Matching powers in a factorization for a sech-type well in three-dimensional hyperbolic space

(a) A particle in three-dimensional hyperbolic space of curvature −1 has H = −∇² + V with V = −(45/4) sech²r + (75/4) sech⁴r − (57/4) sech⁶r + 4 sech⁸r − sech¹⁰r (ħ²/2m = 1), where r is the distance from a fixed point. E₀ is its lowest energy. Choose the factorization so as to cancel as much of V as possible. Does it give E₀ exactly?
(b) As in (a), with V = −(69/4) sech²r + 36 sech⁴r − 24 sech⁶r + 7 sech⁸r − sech¹⁰r.

Bounds are rounded outwards (lower ones down, upper ones up). Gaps and percentages come from the rounded numbers as printed.

(a) The ground state has no node, so work among radial states. Here ∇²ψ = ψ″ + 2ψ′ coth r, with weight sinh²r. Put y = sech²r ∈ (0, 1], so that y′ = −2y tanh r, tanh²r = 1 − y and V = −45y/4 + 75y²/4 − 57y³/4 + 4y⁴ − y⁵.

For real W(r), integrating ‖ψ′ + Wψ‖² by parts gives H = A†A + U, with A = d/dr + W and U = V + div W − W², where div W = W′ + 2W coth r. As A†A ≥ 0, E₀ ≥ inf U, and a number lies under U if the difference can be written with no negative term. Take W = (k + by + ay²) tanh r, and cancel the coefficients in U of
  y⁵: a² − 1 = 0, take a = 1
  y⁴: −a² + 2ab + 4 = 2b + 3 = 0, so b = −3/2
  y³: −2ab + 2ak + b² + 5a − 57/4 = 2k − 4 = 0, so k = 2

With W = (2 − 3y/2 + y²) tanh r,
  div W = 4 + 2y − 13y²/2 + 5y³ and W² = 4 − 10y + 49y²/4 − 37y³/4 + 4y⁴ − y⁵
  U = 3y/4
  U = 3y/4 ≥ 0
so E₀ ≥ 0, though not with equality, as U isn't constant.

It pays to cancel less. For W = (15/8 − 25y/16 + 17y²/16) tanh r,
  div W = 15/4 + 15y/8 − 109y²/16 + 85y³/16 and W² = 225/64 − 75y/8 + 3145y²/256 − 2495y³/256 + 1139y⁴/256 − 289y⁵/256
  U = 15/64 − 89y²/256 + 207y³/256 − 115y⁴/256 + 33y⁵/256
  U − 67/324 = (y − 1/3)²[y(1 − y)(15/64 − 33y/256) + 61y/192 + 35/576] + (1/48)(1 − y) ≥ 0
so E₀ ≥ 67/324 > 0.206.

Upper bound. The mean energy of any trial state is at least E₀. Take ψ = φ = (sech r)^(7/4), so that ψ′/φ = −(7/4) tanh r. Averaging over the normalized φ², ⟨yⁿ⁺¹⟩/⟨yⁿ⟩ = (4n + 3)/(4n + 9), so ⟨y⟩ = 1/3, ⟨y²⟩ = 7/39, ⟨y³⟩ = 77/663, ⟨y⁴⟩ = 55/663 and ⟨y⁵⟩ = 209/3315. Then
  kinetic = ⟨49/16 − 49y/16⟩ = 49/16 − 49/48 = 49/24
  potential = ⟨−45y/4 + 75y²/4 − 57y³/4 + 4y⁴ − y⁵⟩ = −15/4 + 175/52 − 1463/884 + 220/663 − 209/3315 = −7827/4420
and E₀ ≤ 49/24 − 7827/4420 = 7183/26520 < 0.271.

So 0.206 ≤ E₀ ≤ 0.271, a gap of 8.5% of the binding energy (0.766 below the continuum at 1). Numerically (uncertified) E₀ ≈ 0.2343. On the same scale the lower bounds 0.000 and 0.206 miss it by 31% and 3.7%, and the upper by 4.8%.

(b) Put y = sech²r ∈ (0, 1], so that y′ = −2y tanh r, tanh²r = 1 − y and V = −69y/4 + 36y² − 24y³ + 7y⁴ − y⁵.

Take W = (k + by + ay²) tanh r, and cancel the coefficients in U of
  y⁵: a² − 1 = 0, take a = 1
  y⁴: −a² + 2ab + 7 = 2b + 6 = 0, so b = −3
  y³: −2ab + 2ak + b² + 5a − 24 = 2k − 4 = 0, so k = 2

With W = (2 − 3y + y²) tanh r,
  div W = 4 + 2y − 11y² + 5y³ and W² = 4 − 16y + 25y² − 19y³ + 7y⁴ − y⁵
  U = 3y/4
  U = 3y/4 ≥ 0
so E₀ ≥ 0, though not with equality, as U isn't constant.

It pays to cancel less. For W = (23/12 − 37y/12 + y²) tanh r,
  div W = 23/6 + 23y/12 − 45y²/4 + 5y³ and W² = 529/144 − 2231y/144 + 3623y²/144 − 2809y³/144 + 43y⁴/6 − y⁵
  U = 23/144 + 23y/144 − 59y²/144 + 73y³/144 − y⁴/6
  U − 23/144 = 23y/144 − 59y²/144 + 73y³/144 − y⁴/6 = y(y − 1/2)²(49/144 − y/6) + y(43/576 − y/36) ≥ 0
so E₀ ≥ 23/144 > 0.159.

Upper bound. Take ψ = φ = (sech r)^(3/2), so that ψ′/φ = −(3/2) tanh r. Averaging over the normalized φ², ⟨yⁿ⁺¹⟩/⟨yⁿ⟩ = (2n + 1)/(2(n + 2)), so ⟨y⟩ = 1/4, ⟨y²⟩ = 1/8, ⟨y³⟩ = 5/64, ⟨y⁴⟩ = 7/128 and ⟨y⁵⟩ = 21/512. Then
  kinetic = ⟨9/4 − 9y/4⟩ = 9/4 − 9/16 = 27/16
  potential = ⟨−69y/4 + 36y² − 24y³ + 7y⁴ − y⁵⟩ = −69/16 + 9/2 − 15/8 + 49/128 − 21/512 = −689/512
and E₀ ≤ 27/16 − 689/512 = 175/512 < 0.342.

So 0.159 ≤ E₀ ≤ 0.342, a gap of 22% of the binding energy (0.822 below the continuum at 1). Numerically (uncertified) E₀ ≈ 0.1779. On the same scale the lower bounds 0.000 and 0.159 miss it by 22% and 2.3%, and the upper by 20%.